Moment hierarchy for the spin-1/2 Heisenberg model on a modulated simple cubic lattice, J = (1, 0.4, 0.5, 1)

Spins 1/2 sit on an infinite simple cubic lattice with a periodic pattern of couplings. Its 3D cell has six sites (A1, A2, B1, B2, C1, C2), and A2(−1,0,0) is A2 shifted by (−1,0,0) cells. Each cell's 18 bonds form four symmetry classes:
class 1, J₁ = 1: A1–A2, A1–A2(−1,0,0), A1–A2(0,−1,0) (making sheets)
class 2, J₂ = 0.4: B1–C1, B1–C1(−1,0,0), B1–C1(−1,1,0), B2–C2(0,0,1), B2–C2(−1,0,1), B2–C2(0,−1,1) (making sheets)
class 3, J₃ = 0.5: A1–B1, A1–B1(−1,0,0), A1–B1(−1,1,0), A2–B2, A2–B2(0,1,0), A2–B2(−1,1,0) (making sheets)
class 4, J₄ = 1: C1–C2, C1–C2(0,−1,0), C1–C2(1,−1,0) (making sheets)
H = Σ J Sᵢ·Sⱼ counts each bond once, with ħ = 1. Bound the ground-state energy per site, e.

Bounds and proved ranges are rounded outwards (lower ends down, upper ends up), and a tiny safety margin can shift even round values. Gaps and percentages come from the printed numbers.

Let c₁, c₂, c₃, c₄ be the means of ⟨S·S⟩ over each class. Then e = 0.5 c₁ + 0.4 c₂ + 0.5 c₃ + 0.5 c₄. Squares give a first bound. Their four-spin terms cancel by S×S = iS, and an unbonded pair is given its extreme S·S.
Let S be A1's spin, and L₁ the sum over A2, A2(−1,0,0), A2(0,−1,0) and L₃ the sum over B1, B1(−1,0,0), B1(−1,1,0). For U = −4S − 0.5 L₁ − 0.5 L₃ + iS×(L₁ + L₃) and V = 2 + S·(L₁ + L₃),
  0 ≤ U†·U + V² = 16 + 14S·L₁ + 14S·L₃ + L₁² + 2L₁·L₃ + L₃².
On average S·L₁ = 3c₁, S·L₃ = 3c₃, L₁² ≤ 3.75, L₁·L₃ ≤ 2.25 and L₃² ≤ 3.75, so 42c₁ + 42c₃ ≥ −28.
Let S be C1's spin, and L₂ the sum over B1, B1(1,0,0), B1(1,−1,0) and L₄ the sum over C2, C2(0,−1,0), C2(1,−1,0). For U = −3.56 S − 0.39 L₂ − 0.5 L₄ + iS×(0.77 L₂ + L₄) and V = 1.78 + S·(0.77 L₂ + L₄),
  0 ≤ U†·U + V² = 12.6736 + 9.8069 S·L₂ + 12.24 S·L₄ + 0.596775 L₂² + 1.545 L₂·L₄ + L₄².
On average S·L₂ = 3c₂, S·L₄ = 3c₄, L₂² ≤ 3.75, L₂·L₄ ≤ 2.25 and L₄² ≤ 3.75, so 29.4207 c₂ + 36.72 c₄ ≥ −3542041/160000.
Multiplying by 1/84 and 0.0136 and adding gives e ≥ −0.63441 + R, with the remainder R = −0.00013 c₂ + 0.00061 c₄ (rounded away from zero). Since c₂ ≤ 1/4 and c₄ ≥ −3/4, R ≥ −0.00049. So e ≥ −0.6349.

Any state bounds e from above. These repeat a unit along the given cell vectors, perhaps with commuting or disjoint gates on top, so that interval arithmetic can evaluate them on the infinite lattice.
optimized unit | repeated by | e ≤
six unentangled spins | (1,0,0) (0,1,0) (0,0,1) | −0.475 + 10⁻⁶
six spins with 18 commuting gates exp(−iθSᶻSᶻ), one a bond, in local axes | (1,0,0) (0,1,0) (0,0,1) | −0.5699
one 14-site and one 10-site cluster | (2,0,0) (0,2,0) (0,0,1) | −0.5380
one 14-site and one 10-site cluster joined by six 4-site gates | (2,0,0) (0,2,0) (0,0,1) | −0.5690

The matrix ⟨P†Q⟩ over any list of operators is positive semidefinite in every state. A ground state averaged over symmetries keeps its energy, so entries can be equated under translations and 12 point operations, and many vanish or coincide by spin symmetries and time reversal. Optimizing over the remaining entries, or moments, is a semidefinite program, whose dual certificate is verified in interval arithmetic. Lists are centred on A1, B1 and C1, with 1 included, and reach is the sum of an operator's sites' distances from the centre, in bonds. For example, with A1, A2, B1 as sites 0 to 2, the matrix's real part, summed over components, includes
P \ Q | S₀ | S₁ | S₂ | iS₀×S₁ | iS₀×S₂
S₀ | 3/4 | c₁ | c₃ | −c₁ | −c₃
S₁ | c₁ | 3/4 | ⟨S₁·S₂⟩ | c₁ | 0
S₂ | c₃ | ⟨S₁·S₂⟩ | 3/4 | 0 | c₃
iS₀×S₁ | −c₁ | c₁ | 0 | 3/8 − (1/2)c₁ | (1/2)⟨S₁·S₂⟩
iS₀×S₂ | −c₃ | 0 | c₃ | (1/2)⟨S₁·S₂⟩ | 3/8 − (1/2)c₃

rung | operators added (how many at each centre) | moments | e ≥ | relative gap to −0.5699 | uncertified c₁, c₂, c₃, c₄ | seconds
1 | Sᵢ to reach 1 (7+7+7) | 13 | −1.4251 | 150% | −0.75, −0.75, −0.75, −0.75 | <0.1
2 | Sᵢ to reach 2 (25+25+25) | 57 | −1.4251 | 150% | −0.75, −0.75, −0.75, −0.75 | <0.1
3 | Sᵢ·Sⱼ on bonds to reach 1 (6+6+6) | 57 | −0.9063 | 59% | −0.48, −0.47, −0.48, −0.49 | <0.1
4 | Sᵢ×Sⱼ on bonds to reach 3 (36+36+36) | 325 | −0.6320 | 11% | −0.35, −0.30, −0.32, −0.36 | 0.1
5 | rank-2 SᵢSⱼ on bonds to reach 1 (6+6+6) | 325 | −0.6320 | 11% | −0.35, −0.30, −0.32, −0.36 | 0.1
6 | products of spins two steps apart to reach 2 (99+99+99) | 1239 | −0.6047 | 6.1% | −0.33, −0.28, −0.30, −0.35 | 1
7 | three-spin products to reach 2 (60+60+60) | 1239 | −0.6041 | 6.0% | −0.33, −0.28, −0.30, −0.35 | 1
8 | Sᵢ to reach 3 (63+63+63); Sᵢ·Sⱼ on bonds to reach 5 (114+114+114); rank-2 SᵢSⱼ on bonds to reach 3 (36+36+36); three-spin products to reach 3 (180+180+180) | 4108 | −0.5997 | 5.2% | −0.33, −0.28, −0.30, −0.34 | 30
Rank 2 is the symmetric traceless part of the tensor product, and pairs two steps apart get all three products. Three-spin products live on connected triples, as Sᵢ(Sⱼ·Sₖ) and Sᵢ·(Sⱼ×Sₖ). The levels of a three-arm star require 3c₁ ≥ −1.25, but rungs 1, 2 and 3 have −2.25, −2.25 and −1.44. Rung 4 has −1.05.

Starting from rung 7's −0.6041, each group of operators is either dropped or extended by one shell, and the extensions' gains were used to choose rung 8:
operators | e ≥ if dropped | next reach (how many) | moments | e ≥ if extended
Sᵢ | −0.6147 | 3 (63+63+63) | 1841 | −0.6009
Sᵢ·Sⱼ on bonds | −0.6041 | 3 (36+36+36) | 1596 | −0.6039
Sᵢ×Sⱼ on bonds | −0.6146 | not run | – | –
rank-2 SᵢSⱼ on bonds | −0.6041 | 3 (36+36+36) | 1596 | −0.6041
products of spins two steps apart | −0.6172 | not run | – | –
three-spin products | −0.6047 | 3 (180+180+180) | 1596 | −0.6014
Dropping products of spins two steps apart costs most, 0.0131 or 38% of that rung's gap. Of the extensions that were run, that of Sᵢ gains most, 0.0032 or 9.4% of that rung's gap. Adding Sᵢ·Sⱼ on bonds gained 0.5188 at first, but none of that is lost by dropping them now.

Rung 8 raises the −0.6349 worked out above to −0.5997, with a separate certificate that isn't printed. So −0.5997 ≤ e ≤ −0.5699, which is 0.0949 to 0.1247 below the unentangled state's −0.475. Quantum Monte Carlo on 1536 sites at temperature 1/40 gives an uncertified −0.5818 ± 0.0001, 60% of the way from the lower bound to the upper. Minimizing and maximizing a mean under rung 7 and e ≤ −0.5699 bounds it too.
symmetry-averaged mean | rung 8, uncertified | best trial state | proved range
c₁ | −0.331 | −0.318 | −0.382 to −0.222
c₂ | −0.281 | −0.266 | −0.358 to −0.137
c₃ | −0.300 | −0.282 | not run
c₄ | −0.343 | −0.327 | −0.387 to −0.242
S·S on A1–B2 (2 steps) | 0.227 | not run | ≥ 0.074
S·S on A1–A1(1,0,0) (2 steps) | 0.213 | not run | ≥ 0.074
S·S on A1–B1(0,1,0) (3 steps) | −0.224 | not run | −0.375 to 0.018
S·S on A1–C2(−1,0,0) (3 steps) | −0.193 | not run | not run
S·S on A1–B2(1,0,0) (4 steps) | 0.224 | not run | not run

At other values of J₂, rung 7 and a state with commuting gates, its repeating unit and angles chosen afresh for each row, give these bounds, beside the rung's uncertified means:
J₂ | e ≥ | e ≤ | relative gap | c₁ | c₂ | c₃ | c₄ | S·S on A1–B2
−0.2 | −0.5485 | −0.5165 | 6.2% | −0.33 | 0.20 | −0.32 | −0.37 | 0.24
0 | −0.5173 | −0.4762 | 8.6% | −0.32 | 0.00 | −0.32 | −0.39 | 0.24
0.2 | −0.5515 | −0.5195 | 6.2% | −0.33 | −0.24 | −0.31 | −0.37 | 0.23
0.6 | −0.6635 | −0.6253 | 6.1% | −0.34 | −0.31 | −0.29 | −0.33 | 0.22
0.8 | −0.7269 | −0.6842 | 6.2% | −0.34 | −0.32 | −0.28 | −0.31 | 0.22
1.2 | −0.8606 | −0.8084 | 6.5% | −0.35 | −0.34 | −0.26 | −0.28 | 0.21